An electron in a fourfold-symmetric island with 13 facets

In nm, the crystal is cut out by z ≥ 0, x + z ≤ 6, x + y + z ≤ 7 and x + y + 3z ≤ 13, with their images under x → −x, y → −y and x ↔ y. Bound the lowest eigenvalue λ of the continuum −∇² with hard walls, and the confinement energy 38.1λ/m meV for an effective mass of m = 0.2 electron masses.

Bounds are rounded outwards (lower ones down, upper ones up). Gaps, percentages and energies in meV come from the printed bounds.

facet | copies | corners | area | distance from (0, 0, 5/2) | copies×area/distance
z = 0 | 1 | (−6, −1, 0), (−1, −6, 0), (1, −6, 0), (6, −1, 0), (6, 1, 0), (1, 6, 0), (−1, 6, 0), (−6, 1, 0) | 94 | 5/2 | 188/5
x + z = 6 | 4 | (6, −1, 0), (6, 1, 0), (3, 1, 3), (5/2, 0, 7/2), (3, −1, 3) | 13√2/2 | 7√2/4 | 104/7
x + y + z = 7 | 4 | (6, 1, 0), (1, 6, 0), (1, 3, 3), (3, 1, 3) | 21√3/2 | 3√3/2 | 28
x + y + 3z = 13 | 4 | (0, 0, 13/3), (5/2, 0, 7/2), (3, 1, 3), (1, 3, 3), (0, 5/2, 7/2) | 13√11/6 | √11/2 | 52/3

The volume is 235/3 + 91/3 + 63 + 143/9 = 1688/9, and a ball of that volume has a lower level (Faber–Krahn), so λ ≥ 0.7827. A trial state that is constant on scaled copies of the surface gives λ ≤ π²Σ(area/distance)/(3×volume) ≈ π²×97.790/(3×187.56), at most 1.716.

The section at height z has the area S = 94 − 28z + 2z² for 0 ≤ z ≤ 3, 142 − 44z + 2z² for 3 ≤ z ≤ 7/2 and 338 − 156z + 18z² for 7/2 ≤ z ≤ 13/3. By Faber–Krahn in the plane it costs at least V = (2.4048255…)²π/S, so the lowest level of −f″ + Vf is a lower bound. With each slab's least V, integrate −f″ + Vf = 0.986f downwards from f(13/3) = 0:

down to z | largest S | V ≥ | −f′/f
4.25 | 0.1250 | 145 | 15.8
4 | 2.000 | 9.08 | 3.99
3.75 | 6.125 | 2.96 | 2.28
3.5 | 12.50 | 1.45 | 1.53
3.25 | 20.13 | 0.902 | 1.09
3 | 28.00 | 0.648 | 0.789
2.75 | 32.13 | 0.565 | 0.570
2.5 | 36.50 | 0.497 | 0.390
2.25 | 41.13 | 0.441 | 0.230
2 | 46.00 | 0.394 | 0.075
1.75 | 51.13 | 0.355 | −0.083
1.5 | 56.50 | 0.321 | −0.257
1.25 | 62.13 | 0.292 | −0.463
1 | 68.00 | 0.267 | −0.732
0.75 | 74.13 | 0.245 | −1.13
0.5 | 80.50 | 0.225 | −1.86
0.25 | 87.13 | 0.208 | −3.89
0 | 94.00 | 0.193 | −336

With no node, λ ≥ 0.986. Among states even under x → −x and y → −y, Liu's Crouzeix–Raviart bound (11036 faces) puts the first two levels above 1.06 and 2.05. Given the second, Lehmann–Goerisch turns each Ritz upper bound into a lower one, here with polynomials on 85 tetrahedra:

degree | functions | lower | upper | gap/upper | time
2 | 92 | 1.142 | 1.221 | 6.5% | 20 ms
3 | 331 | 1.1835 | 1.1878 | 0.36% | 40 ms
4 | 812 | 1.18564 | 1.18631 | 0.056% | 80 ms
6 | 2840 | 1.18600 | 1.18614 | 0.012% | 0.6 s

With 1.18600 ≤ λ ≤ 1.18614, the energy is 225.933 to 225.960 meV, of which Faber–Krahn proves 66% and the slices 83%. The lowest level that is odd under x → −x lies in [1.8721, 1.8739], by the same method, so it is 130.67 to 131.05 meV higher.